How low can the lattice energy of rigid-ion LaOF be, over all crystal structures?

Ions are modelled as classical hard spheres with central point charges: La³⁺ of radius 1.15 Å, O²⁻ of radius 1.4 Å and F⁻ of radius 1.35 Å. Two ions that don't overlap have the energy Z_i Z_j/r, with r in Å, so the unit is e²/(4πε₀ Å), about 14.4 eV. The radii only define a model, which needn't reproduce a real compound. Bound E₀, the infimum of the Ewald energy per formula unit over all periodic arrangements with the composition LaOF, at any density and with any cell.

Bounds are rounded outwards (lower ones down, upper ones up), and the separate crystals' energies up. Gaps come from the printed bounds, as does the final percentage saved, which is rounded up.

Onsager spreads each charge over its ion's surface. By Newton's theorem no pair energy changes, and the total with the self-energies Z²/(2R) is a nonnegative field energy. So E₀ ≥ −(9/1.15 + 4/1.4 + 1/1.35)/2 ≈ −(7.8261 + 2.8571 + 0.7407)/2 ≥ −5.72. Shells of like sign may overlap, since that only lowers their repulsion. So the cations' shells can grow by δ if the anions' shrink by δ. The best δ solves 9/(1.15 + δ)² = 4/(1.4 − δ)² + 1/(1.35 − δ)², and δ = 0.3 gives E₀ ≥ −(9/1.45 + 4/1.1 + 1/1.05)/2 ≈ −(6.2069 + 3.6364 + 0.9524)/2 ≥ −5.398.

The contact distances are La–La 2.3, La–O 2.55, La–F 2.5, O–O 2.8, O–F 2.75, F–F 2.7, and the radius ratios are 0.82 and 0.85. Each structure type (or its antitype) below has its free parameters tuned within a range and is shrunk until ions touch. Only the nearest shells are listed.
type | O around La | F around La | touching, to 0.5% | volume (Å³) | E, at most
half-Heusler | 4 at 2.55, 12 at 4.88 | 4 at 2.55, 12 at 4.88 | La–O | 51.1 | −4.594
PbFCl (c/a = 1.69) | 1 at 2.55, 4 at 2.78 | 4 at 2.50, 8 at 4.56 | La–O, La–F, F–F | 47.1 | −4.479
The first is F-43m with a = 5.889, O at (0, 0, 0), F at (1/2, 1/2, 1/2), La at (1/4, 1/4, 1/4). Separate crystals, (1/3) La₂O₃ (corundum type, −9.814 each) + (1/3) LaF₃ (Y(OH)₃ type, −3.779 each), give −4.531.
The half-Heusler type lies 0.804 above the better smearing bound. No shells overlap in it, so all of that is field energy.

More generally, replace each pair energy by a smooth h_ij(r) that is no larger beyond contact. If the matrix of Fourier transforms ĥ_ij(k) is positive semidefinite, the sum of h over all pairs and self-pairs is a sum of squares over k, so E₀ ≥ −[h_LaLa(0) + h_OO(0) + h_FF(0)]/2. A semidefinite program takes h_ij as a Gaussian-smoothed pair energy plus a polynomial in r² times a Gaussian, and interval arithmetic verifies it. Its dual is the relaxed optimum, a set of neighbour shells (uncertified, and counted only above 0.02 neighbours) that no crystal need have. Gaps are relative to the best lattice energy found.
method | O touching La | F touching La | h_LaLa(0), h_OO(0), h_FF(0) | lower bound | gap | seconds (per Gaussian width)
ionic radii | – | – | 7.826, 2.857, 0.741 | −5.72 | 25% | –
shifted radii | – | – | 6.207, 3.636, 0.952 | −5.398 | 18% | –
degree 3 | 7.13 | 3.87 | 5.871, 3.137, 0.823 | −4.916 | 7.0% | 1.8
degree 7 | 6.75 | 3.57 | 5.6481, 3.1900, 0.8362 | −4.838 | 5.3% | 2.3
degree 15 | 6.63 | 3.5 | 5.612, 3.202, 0.840 | −4.827 | 5.1% | 5.5
degree 23 | 6.63 | 3.5 | 5.612, 3.201, 0.840 | −4.827 | 5.1% | 8.3
So −4.827 ≤ E₀ ≤ −4.594.

nearest shells | relaxed optimum | half-Heusler type
La around La | 11.8 at 3.70, 7.38 at 5.20 | 12 at 4.16, 6 at 5.89
O around La | 6.63 at 2.55, 17.7 at 4.82 | 4 at 2.55, 12 at 4.88
F around La | 3.5 at 2.50, 9.46 at 4.75 | 4 at 2.55, 12 at 4.88
O around O | 6.63 at 2.91, 13.8 at 4.49 | 12 at 4.16, 6 at 5.89
F around O | 4.87 at 2.83, 8.21 at 4.42 | 6 at 2.94, 8 at 5.10
F around F | 2.55 at 4.36, 10.1 at 5.19 | 12 at 4.16, 6 at 5.89
Without the hard cores between like charges, the gap grows by less than a hundredth of itself.

So forming LaOF from the separate crystals above can save at most 6.6% of their lattice energy.